Delsarte–Yudin and Cohn–Woo three-point bounds for 74 particles on the sphere S¹⁵ with the logarithmic repulsion −ln r

N = 74 classical particles lie on the unit sphere in ℝ¹⁶, and r is the chord between two. The energy E sums −ln r over all 2701 pairs, and E₀ is its minimum.

Bounds are rounded outwards (lower ones down, upper ones up). The percentages that pairs and triples leave or close come from the printed bounds.

With t = x·y = 1 − r²/2, a pair has f(t) = −½ ln(2 − 2t). The zonal polynomials of S¹⁵ are P₁ = t, P₂ = (16t² − 1)/15, P₃ = (6t³ − t)/5, P₄ = (120t⁴ − 36t² + 1)/85, … By the addition theorem, each structure factor S_k = 1 + (1/37) Σ_pairs P_k(t) is a sum of squares. For h = Σ c_k P_k,
E = 2738 c₀ − 37 h(1) + Σ_pairs (f − h) + 37 Σ_(k≥1) c_k S_k,
so E₀ ≥ 2738 c₀ − 37 h(1) if h ≤ f and c₁, c₂, … ≥ 0.

Where should h touch f? The uniform moments are ⟨t^j⟩ = 0, 1/16, 0, 1/96, … If S₁ to S_m vanished, a particle's 73 partners would have Σ t^j = 74⟨t^j⟩ − 1 = −1, 29/8, −1, −11/48, … up to j = m. Rule m, the Gauss or Radau quadrature for these sums, puts w partners at each root t of a polynomial. As f's derivatives are nonnegative, its Hermite interpolant there is an h ≤ f. Each has c_k ≥ 0, and proves E₀ ≥ 37 Σ w f. The last column is the rule's own 1 + Σ w P_(m+1)(t), which no real configuration can make negative. All entries are calculated from the unrounded t and w.
m | polynomial | t (w) | f(t) | lower bound | S_(m+1)
1 | 73t + 1 | −0.014 (73) | −0.3534 | −954.5 | −3.9
2 | (t + 1)(192t − 7) | −1 (3.53), 0.036 (69.47) | −0.6931, −0.3280 | −933.67 | −3.0
3 | 152t² + 40t − 7 | −0.383 (19.41), 0.120 (53.59) | −0.5088, −0.2826 | −925.688 | 0.93
At m = 4 the rule needs w = −2.3 at t = −1. Rule 3 has S₅ = 1.5, S₆ = 1.0, S₇ = 0.84, S₈ = 1.0, S₉ = 1.0, and nothing negative up to k = 16, so by duality those degrees add nothing.

For an explicit h of degree 3, round the nodes to −0.38, −0.38, 0.12, 0.12 (doubled where h is tangent). Calculated unrounded and shown to 6 decimals, f's divided differences are
order 0: −0.507615, −0.507615, −0.282657, −0.282657
order 1: 0.362319, 0.449917, 0.568182
order 2: 0.175196, 0.23653
order 3: 0.122668
h = −0.507615 + 0.362319(t + 0.38) + 0.175196(t + 0.38)² + 0.122668(t + 0.38)²(t − 0.12)
= −0.346761 + 0.501994t + 0.253703t² + 0.122668t³
= −0.330905 + 0.522438 P₁ + 0.237847 P₂ + 0.102223 P₃.
Here f − h = (t + 0.38)²(t − 0.12)² f⁽⁴⁾(ξ)/24 ≥ 0, h(1) = 0.531603 and E₀ ≥ −925.69.

Could real particles follow rule 3? Call its shells A, B. The polynomials ℓ_a = Σ ℓ_ak P_k that are 1 on shell a and 0 on the others are 0.2386 − 1.9863 P₁, 0.7614 + 1.9863 P₁. Sums of their products would be uniform averages, so a pair in shell c, at t, would carry 74 Σ ℓ_ak ℓ_bk P_k(t)/n_k − ℓ_a(1)δ_bc − ℓ_b(1)δ_ac triangles with the other sides a and b, where n_k = 1, 16 counts harmonics. The table uses the unrounded t and ℓ.
ab on c | Gram determinant | count
AA on A | 0.447 | 0.715
AB on A | 0.727 | 17.692
BB on A | 0.813 | 35.901
AA on B | 0.727 | 6.407
AB on B | 0.813 | 13.001
BB on B | 0.96 | 39.592
The counts aren't all integers. About one particle, each of its B partners would see others at azimuthal cosines −0.404 (×13.001), 0.107 (×39.592), so (from the unrounded values) their structure factors on S¹⁴ would start 0, 0, 0.24, 1.04, 1.37, 0.96.

For three distinct particles x, y, z let u = x·y, v = x·z, p = y·z − uv and q = (1 − u²)(1 − v²). The zonal polynomials of the azimuths about x become Q₀ = 1, Q₁ = p, Q₂ = (15p² − q)/14, Q₃ = (17p³ − 3pq)/14, Q₄ = (323p⁴ − 102p²q + 3q²)/224, Q₅ = (399p⁵ − 190p³q + 15pq²)/224, … Averaged over triples, M_k[i, j] = 72⟨u^i v^j Q_k⟩ + ⟨u^(i+j) (1 − u²)^k⟩ is positive semidefinite, by the same addition theorem, and the Gram determinant requires q ≥ p². A semidefinite program adds this up to total degree D, and interval arithmetic verifies its bound.
D | moments | nearest shells t (w) with w > 0.06, uncertified | lower bound | seconds
6 | 22 | −0.38 (19.4), 0.12 (53.6) | no gain | 0.1
8 | 40 | −0.38 (19.4), 0.12 (53.6) | no gain | 0.2
10 | 66 | −0.38 (19.4), 0.12 (53.6) | no gain | 0.6
12 | 101 | −0.38 (19.4), 0.12 (53.6) | no gain | 1.1

The best of 625 numerical descents has, numerically, 3 kinds of site (42 + 30 + 2). Its pairs lie at t = −0.454 (×126), −0.445 (×30), −0.383 (×420), −0.263 (×105), −0.189 (×1), −0.164 (×105), 0.080 (×30), 0.111 (×84), 0.117 (×840), 0.127 (×630), 0.140 (×210), 0.167 (×120), where f = −0.5339, −0.5305, −0.5088, −0.4632, −0.4332, −0.4223, −0.3050, −0.2877, −0.2845, −0.2785, −0.2709, −0.2552 (at the unrounded t). Its verified energy gives −925.688 ≤ E₀ ≤ −925.555. Random positions average −889.58, so the correlation energy (the amount that the upper bound saves) is 35.98. Pairs alone leave 0.37% of the correlation energy. Triples close 0% of that at D = 6, 0% at D = 8, 0% at D = 10 and 0% at D = 12, leaving 0.37%.